21 + 6 + 4 unequal charges on the sphere S² with the logarithmic repulsion −ln r

31 classical particles lie on the unit sphere in ℝ³: 21 of kind A with charge q = 1, 6 of kind B with charge q = 2 and 4 of kind C with charge q = 3. A pair at chord distance r has the energy qq′ times −ln r. Enclose the lowest total energy E₀.

Bounds are rounded outwards (lower ones down, upper ones up). Unless stated otherwise, gaps come from the printed bounds.

With t = x·y = 1 − r²/2, two unit charges have f(t) = −½ ln(2 − 2t). The zonal polynomials of S² are P₁ = t, P₂ = (3t² − 1)/2, P₃ = (5t³ − 3t)/2, P₄ = (35t⁴ − 30t² + 3)/8, … By the addition theorem, Σ_ij z_i z_j P_k(t_ij) ≥ 0 for any weights z.

First take z = q. Then any h = Σ c_k P_k ≤ f with c₁, c₂, … ≥ 0 gives E₀ ≥ [2025c₀ − 81h(1)]/2, as Σq = 45 and Σq² = 81. That is the Delsarte–Yudin problem for M = 25 equal particles. If their low multipoles vanished, a particle's partners would have Σ t^j = M⟨t^j⟩ − 1, with the uniform average ⟨t^j⟩, that is −1, 7.3333, −1, 4, −1, 2.5714, … The best h of degree m touches f at the nodes t of their Gauss or Radau rule, with weights w, and proves 40.5 Σ w f. The table skips some m, and uses the unrounded t and w.
m | t (w) | f(t) | lower bound
1 | −1/24 (24) | −0.3670 | −356.8
2 | −1 (5.97), 0.275 (18.03) | −0.6931, −0.1855 | −303.0
3 | −0.599 (11.87), 0.504 (12.13) | −0.5812, 0.003624 | −277.7
4 | −1 (2.61), −0.331 (12.1), 0.605 (9.29) | −0.6931, −0.4895, 0.1173 | −269.06
5 | −0.791 (6.44), −0.070 (10.4), 0.674 (7.16) | −0.6380, −0.3806, 0.2138 | −264.69
7 | −0.886 (3.59), −0.446 (7.03), 0.167 (7.8), 0.720 (5.58) | −0.6637, −0.5311, −0.2551, 0.2908 | −262.74

A single h touches f at the same t for all pairs, whatever their charges. Instead give pairs of the kinds a and b their own h_ab = c_ab + Σ G_k[a, b] P_k ≤ f. If the matrices G_k are positive semidefinite, each multipole term T_k = ½ Σ_ij q_i q_j G_k[a_i, a_j] P_k(t_ij) is nonnegative, and E is a constant plus Σ_pairs qq′(f − h_ab) + Σ T_k. A certificate of degree 3, checked in interval arithmetic, is
h_AA = −0.2453 + 0.641 P₁ + 0.247 P₂ + 0.106 P₃
h_AB = −0.246 + 0.63 P₁ + 0.236 P₂ + 0.091 P₃
h_AC = −0.2474 + 0.62 P₁ + 0.225 P₂ + 0.08 P₃
h_BB = −0.2473 + 0.622 P₁ + 0.227 P₂ + 0.081 P₃
h_BC = −0.249 + 0.611 P₁ + 0.216 P₂ + 0.07 P₃
h_CC = −0.2515 + 0.601 P₁ + 0.206 P₂ + 0.061 P₃
The G_k pass an exact positivity test, with determinants 6.4×10⁻⁷, 1.3×10⁻⁷, 5.0×10⁻⁹. The constant is qq′c_ab for each pair, less ½q² Σ_k G_k[a, a] for each particle:
E₀ ≥ 210 × (−0.2453) + 252 × (−0.246) + 252 × (−0.2474) + 60 × (−0.2473) + 144 × (−0.249) + 54 × (−0.2515) − 10.5 × 0.994 − 12 × 0.93 − 18 × 0.868 = −277.3458.

Semidefinite programs give the best certificates. The middle columns are the dual optimum's nearest shell with at least 0.05 partners, as t (partners), and are uncertified.
degree | A around A | A around B | A around C | B around B | B around C | C around C | lower bound | seconds
1 | −0.004 (20) | −0.028 (21) | −0.052 (21) | −0.051 (5) | −0.076 (6) | −0.102 (3) | −356.6 | 0.09
2 | 0.327 (15.68) | 0.294 (15.33) | 0.26 (15.02) | 0.261 (4.29) | 0.225 (4.21) | 0.188 (2.76) | −302.7 | 0.1
3 | 0.566 (11.06) | 0.526 (10.61) | 0.482 (8.67) | 0.484 (1.91) | 0.438 (3.77) | 0.391 (1.85) | −277.2 | 0.2
6 | 0.794 (5.93) | 0.735 (3.42) | 0.656 (4.84) | 0.674 (2.64) | 0.595 (1.65) | 0.516 (1.78) | −261.97 | 0.4
10 | 0.843 (2.97) | 0.767 (4.77) | 0.707 (4.91) | 0.673 (0.75) | 0.607 (1.76) | 0.536 (0.59) | −260.580 | 0.8
16 | 0.844 (2.9) | 0.772 (4.11) | 0.707 (5.6) | 0.688 (1.29) | 0.615 (1.33) | 0.537 (0.38) | −260.5298 | 1.5
24 | 0.844 (2.72) | 0.772 (4.48) | 0.707 (5.74) | 0.688 (0.99) | 0.615 (1.34) | 0.536 (0.26) | −260.5288 | 2.9

The best of 800 numerical descents (point group C1) has its nearest pairs in these ranges (up to four in a row).
pairs | t (partners) | energy of all such pairs
A around A | 0.87 to 0.69 (3.14), 0.63 to −0.85 (16.19), −0.93 to −0.99 (0.67) | −48.87297
A around B | 0.81 to 0.74 (4.17), 0.42 to 0.34 (3.67), 0.27 to 0.19 (1), 0.07 to −0.67 (8.5) | −64.90515
A around C | 0.74 to 0.68 (5), 0.4 (0.25), 0.34 to 0.16 (4.75), 0.02 to −0.02 (1) | −65.22464
B around B | 0.69 to 0.67 (1), 0.41 (0.33), 0.34 (0.67), 0.19 (0.33) | −15.58816
B around C | 0.63 to 0.61 (1.5), 0.21 (0.25), 0.15 to 0.11 (1), −0.25 to −0.38 (1.75) | −46.08763
C around C | 0.54 (0.5), 0.15 to 0.13 (1), −0.24 (0.5), −0.66 (0.5) | −19.78781
So −260.5288 ≤ E₀ ≤ −260.4663. Relative to the correlation energy (the 72.73 saved over random positions), the gap is 3.1% with a single h of degree 7, and with matrices 132% at degree 1, 58% at 2, 23% at 3, 2.1% at 6, 0.16% at 10, 0.087% at 16 and 0.086% at 24.

From unrounded values, the last gap comes from f − h on AA pairs (24%), T₁₀ (11%), T₁₁ (11%), f − h on AB pairs (9%) and other terms, each no larger (45% in all). In the degree-24 certificate, the top eigenvectors of G₁, G₂, …, times the charges, weight a C 2.86, 2.6, 2.21, 1.73, 1.16, 0.54, −0.11 times as much as an A, against the charge ratio 3.